Exactly solvable pieces for the SU(3) Heisenberg model on a planar tiling (4³; 4⁴; 4⁵), J = (1/2, 1, 2/3)

SU(3) spins, each with three colours, sit on an infinite planar tiling with the polygons (4³; 4⁴; 4⁵) around its vertices. Its 2D cell has five sites (A1, A2, B, C1, C2), and B(1,0) is B shifted by (1,0) cells. Each cell's ten bonds form three symmetry classes:
class 1, J₁ = 1/2: A1–B, A1–B(1,0), A2–B(0,1), A2–B(1,1) (making one-dimensional strands)
class 2, J₂ = 1: A1–C2, A1–C2(−1,0), A2–C1, A2–C1(1,0) (making chains)
class 3, J₃ = 2/3: A1–C1, A2–C2 (making dimers)
H = Σ J Pᵢⱼ counts each bond once, and Pᵢⱼ swaps two sites' colours. Bound the ground-state energy per site, e.

Decimal bounds are rounded outwards (lower ones down, upper ones up). Gaps and percentages come from the printed numbers.

Let pₖ be the mean of ⟨P⟩ over class k. The classes have 4/5, 4/5 and 2/5 bonds per site, so e = (2/5)p₁ + (4/5)p₂ + (4/15)p₃. An operator inequality on a small piece, averaged over its symmetry copies, constrains p₁, p₂ and p₃ in any state. Minimizing e under such constraints gives a lower bound. A piece's sites are numbered as listed. The sum C of all swaps within a set equals Σ (column − row) over the boxes of its Young diagram, which has at most three rows, and subsets' diagrams combine by the Littlewood–Richardson rule. Diagrams are given by row lengths, in the order of the C terms.

Single bonds allow −1 ≤ p₁, p₂, p₃ ≤ 1, so e ≥ −22/15, with the optimum p = (−1, −1, −1).

Stars.
(a) On the three-arm star {A1, C1, C2, C2(−1,0)}, P₁₂+P₁₃+P₁₄ = C(1…4) − C(2…4) has minimum −2, at [2,1,1] [2,1] (C = −2, 0), and next −1, at [3,1] [3] (C = 2, 3). Its bonds 1–3, 1–4 (class 2) and 1–2 (class 3) give 2p₂ + p₃ ≥ −2, which the last optimum's −3 violates.
(b) On the four-arm star {A1, B, C2, B(1,0), C2(−1,0)}, P₁₂+P₁₃+P₁₄+P₁₅ = C(1…5) − C(2…5) has minimum −2, at [2,2,1] [2,2] (C = −2, 0) and [3,1,1] [3,1] (C = 0, 2), and next −1, at [4,1] [4] (C = 5, 6). Its bonds 1–2, 1–4 (class 1) and 1–3, 1–5 (class 2) give 2p₁ + 2p₂ ≥ −2, which the last optimum's −4 violates.
(c) The four-arm star {A1, B, C1, C2, C2(−1,0)} has the levels of (b). Its bonds 1–2 (class 1), 1–4, 1–5 (class 2) and 1–3 (class 3) give p₁ + 2p₂ + p₃ ≥ −2, which the last optimum's −4 violates.
By (a), (b) and (c), e = (2/15)(2p₂ + p₃) + (2/15)(2p₁ + 2p₂) + (2/15)(p₁ + 2p₂ + p₃) ≥ −4/15 − 4/15 − 4/15 = −4/5, now at p = (0, −1, 0).

Complete multipartite pieces.
(d) On the square {A1, A2, C1, C2} (opposite corners first), P₁₃+P₁₄+P₂₃+P₂₄ = C(1…4) − C(3,4) − C(1,2) has minimum −2, at [2,1,1] [2] [1,1] (C = −2, 1, −1) and [2,2] [2] [2] (C = 0, 1, 1), up to swapping like groups of sites, and next 0, for example at [2,1,1] [1,1] [1,1] (C = −2, −1, −1). Its bonds 1–4, 2–3 (class 2) and 1–3, 2–4 (class 3) give 2p₂ + 2p₃ ≥ −2, which the last optimum's −2 just meets.
They gain nothing, as p = (0, −1, 0) still satisfies all 3 inequalities kept for these pieces. The others are 2p₁ + 2p₂ ≥ −2, from equal weights on the square {A1, A1(1,0), C2, B(1,0)} (opposite corners first); and 4p₁ ≥ −2, from equal weights on the square {A1, A2(0,−1), B, B(1,0)} (opposite corners first).

Trial states give upper bounds.
A group of n sites, antisymmetrized in n colours, has P = −1 inside. Between groups of n and m sites with s colours in common, ⟨P⟩ = s/(nm).
Colour {A1, C2, B(1,0)} with 1,2,3, {A2, A2(1,0), C1(1,0)} with 1,2,3, {B, A1(−1,0), C2(−1,0)} with 1,2,3, {C1, A2(−1,0), C1(−1,0)} with 1,2,3 and {B(0,1), A1(−1,1), C2(−1,1)} with 1,2,3, and repeat by (2,−1) and (1,1). Then p₁ = (3 × (−1) + 9 × 1/3)/12 = 0, p₂ = (7 × (−1) + 5 × 1/3)/12 = −4/9 and p₃ = 1/3, so e ≤ −4/15 < −0.2666.
Random colours have e = 22/45, and the trial state gains 34/45 on that.

Each row keeps the pieces above it, except in the last column. Gaps run from the exact fractions above to the −4/15 of the trial state, relative to that gain.
pieces added | inequalities kept for these pieces (the strongest for each left side) | e ≥ | gap | e ≥ from these and single bonds
single bonds | 6 | −1.4667 | 159% | −1.4667
stars | 13 | −0.8000 | 71% | −0.8000
complete multipartite pieces | 3 | −0.8000 | 71% | −0.8000
The last column also rests on:
  for complete multipartite pieces, e = (2/15)p₂ + (2/15)(2p₂ + 2p₃) + (1/5)(2p₁ + 2p₂) ≥ −2/15 − 4/15 − 2/5 = −4/5
Of the inequalities kept in all rows together, ten aren't printed above, as no bound in the table needs them.

So −0.8000 ≤ e ≤ −0.2666. The trial state leaves slack 13/9 in (a), 10/9 in (b) and 13/9 in (c). Multiplied by 2/15, 2/15 and 2/15, that is 36%, 28% and 36% of the gap of 8/15. With e ≤ −4/15, single bonds and the lettered inequalities force p₂ ≤ 0.500.

With unweighted pieces alone, the bound depends on the number of colours as follows:
colours | inequalities that decide | e ≥
2 | 2p₂ + p₃ ≥ −1 (three-arm star); 2p₁ + 2p₂ ≥ −1 (four-arm star); p₁ + 2p₂ + p₃ ≥ −1 (four-arm star) | −2/5
3 | 2p₂ + p₃ ≥ −2 (three-arm star); 2p₁ + 2p₂ ≥ −2 (four-arm star); p₁ + 2p₂ + p₃ ≥ −2 (four-arm star) | −4/5
4 | p₂ ≥ −1 (bond); p₁ + 2p₂ + p₃ ≥ −3 (four-arm star); 2p₁ + 2p₂ + p₃ ≥ −3 (five-arm star) | −16/15
5 | p₂ ≥ −1 (bond); p₃ ≥ −1 (bond); 2p₁ + 2p₂ + p₃ ≥ −4 (five-arm star) | −19/15
6 or 8 | p₁ ≥ −1 (bond); p₂ ≥ −1 (bond); p₃ ≥ −1 (bond) | −22/15